Anticommutation bounds for the Kitaev–Γ model on a ring of 10 with one edge capped

With Pauli matrices X, Y, Z on 11 sites, H is the sum of
4XᵢXⱼ + YᵢZⱼ + ZᵢYⱼ on i–j = 1–2, 4–5, 9–10
4YᵢYⱼ + XᵢZⱼ + ZᵢXⱼ on i–j = 1–10, 2–11, 3–4, 5–6, 7–8
4ZᵢZⱼ + XᵢYⱼ + YᵢXⱼ on i–j = 1–11, 2–3, 6–7, 8–9
Bound its lowest eigenvalue E₀.

Bounds, including those on the stars' eigenvalues, are rounded outwards (lower ones down, upper ones up). Percentages come from the printed bounds.

The 36 terms alone give E₀ ≥ −12×4 − 24×1 = −72. If strings P anticommute in pairs, (Σ cP)² = Σ c². Split H into such groups, and add up their minima:
  4X₁X₂ + 4Y₂Y₁₁ + 4Z₂Z₃ ≥ −√48
  Y₁Z₂ + X₁Z₁₀ + 4Z₁Z₁₁ ≥ −√18
  Z₁Y₂ + X₂Z₁₁ + Y₁X₁₁ ≥ −√3
  4X₄X₅ + 4Y₃Y₄ ≥ −√32
  Y₄Z₅ + Z₃X₄ ≥ −√2
  Z₄Y₅ + X₅Z₆ ≥ −√2
  4X₉X₁₀ + 4Y₁Y₁₀ ≥ −√32
  Y₉Z₁₀ + Y₈X₉ ≥ −√2
  Z₉Y₁₀ + X₈Y₉ ≥ −√2
  Z₁X₁₀ + X₁Y₁₁ ≥ −√2
  Z₂X₁₁ + Y₂X₃ ≥ −√2
  X₃Z₄ + X₂Y₃ ≥ −√2
  4Y₅Y₆ + 4Z₆Z₇ ≥ −√32
  Z₅X₆ ≥ −1
  4Y₇Y₈ + 4Z₈Z₉ ≥ −√32
  X₇Z₈ + X₆Y₇ ≥ −√2
  Z₇X₈ + Y₆X₇ ≥ −√2
So E₀ ≥ −√48 − √18 − √3 − 4×√32 − 9×√2 − 1 ≥ −49.259.

Halving some terms between two groups does better:
  2X₁X₂ + 2Y₁Y₁₀ + 2Z₁Z₁₁ ≥ −√12
  2X₁X₂ + 4Y₂Y₁₁ + 4Z₂Z₃ ≥ −6
  Y₁Z₂ + X₁Z₁₀ + 2Z₁Z₁₁ ≥ −√6
  0.5Z₁Y₂ + X₂Z₁₁ + Y₁X₁₁ ≥ −1.5
  0.5Z₁Y₂ + Z₂X₁₁ + X₁Y₁₁ ≥ −1.5
  4X₄X₅ + 4Y₃Y₄ ≥ −√32
  Y₄Z₅ + X₅Z₆ ≥ −√2
  Z₄Y₅ + Z₅X₆ ≥ −√2
  2X₉X₁₀ + 2Y₁Y₁₀ ≥ −√8
  2X₉X₁₀ + X₈Y₉ ≥ −√5
  Y₉Z₁₀ + Z₁X₁₀ ≥ −√2
  Z₉Y₁₀ + Y₈X₉ ≥ −√2
  X₃Z₄ + X₂Y₃ ≥ −√2
  Z₃X₄ + Y₂X₃ ≥ −√2
  4Y₅Y₆ + 4Z₆Z₇ ≥ −√32
  4Y₇Y₈ + 4Z₈Z₉ ≥ −√32
  X₇Z₈ + X₆Y₇ ≥ −√2
  Z₇X₈ + Y₆X₇ ≥ −√2
So E₀ ≥ −√12 − 6 − √6 − 2×1.5 − 3×√32 − 8×√2 − √8 − √5 ≥ −48.263.

Or split H into stars, each with half of each of one site's bonds. Their lowest eigenvalues are at least −3.916 for {1,2} and −3.071 for {3…11}, so E₀ ≥ −35.471.

From above, take a stabilizer state with X₄X₅ = Z₉Y₁₀ = Y₁Y₁₀ = Z₂X₁₁ = Z₃X₄ = X₅Z₆ = Y₁X₁₁ = Z₂Z₃ = Z₆Z₇ = Z₈Z₉ = −1. Then Y₁Z₂ = Z₂X₁₁·Y₁X₁₁ = +1 (frustrated). The other 25 terms average 0, as each anticommutes with one of these (X₁X₂ with Y₁Y₁₀, Z₁Y₂ with Y₁Y₁₀, Y₄Z₅ with Z₃X₄, Z₄Y₅ with Z₃X₄, X₉X₁₀ with Y₁Y₁₀, Y₉Z₁₀ with Y₁Y₁₀, X₁Z₁₀ with Z₉Y₁₀, Z₁X₁₀ with Z₉Y₁₀, …). So E₀ ≤ −5×4 − 5×1 + 1 = −24.

A Lanczos vector on 2048 states certifies E₀ ≤ −31.20957. Relative to that upper bound, the groups are 55% off, the stars 14% and the stabilizer state 23%. A moment bound minimizes ⟨H⟩ requiring only ⟨O†O⟩ ≥ 0, for O in the span of 1 and:
  the 33 single Paulis (495 moments after symmetry): E₀ ≥ −67.494, 116% off
  the 36 terms, knowing only which anticommute (Lovász): E₀ ≥ −47.573, 52% off
  the terms, with their true products (537 moments, 0.1 s): E₀ ≥ −34.513, 11% off
  + all strings on a site or bond (4626 moments, 18 s): E₀ ≥ −33.182, 6.3% off

Uncertified means of each type of term:
term | Lovász | last relaxation | a ground state
XX | −0.605 | −0.603 | −0.607
YZ | −0.605 | 0.042 | 0.027
ZY | −0.605 | −0.228 | −0.234
YY | −0.698 | −0.663 | −0.567
XZ | −0.698 | −0.047 | −0.134
ZX | −0.698 | −0.152 | −0.178
ZZ | −0.656 | −0.648 | −0.587
XY | −0.656 | −0.049 | −0.076
YX | −0.656 | −0.137 | −0.175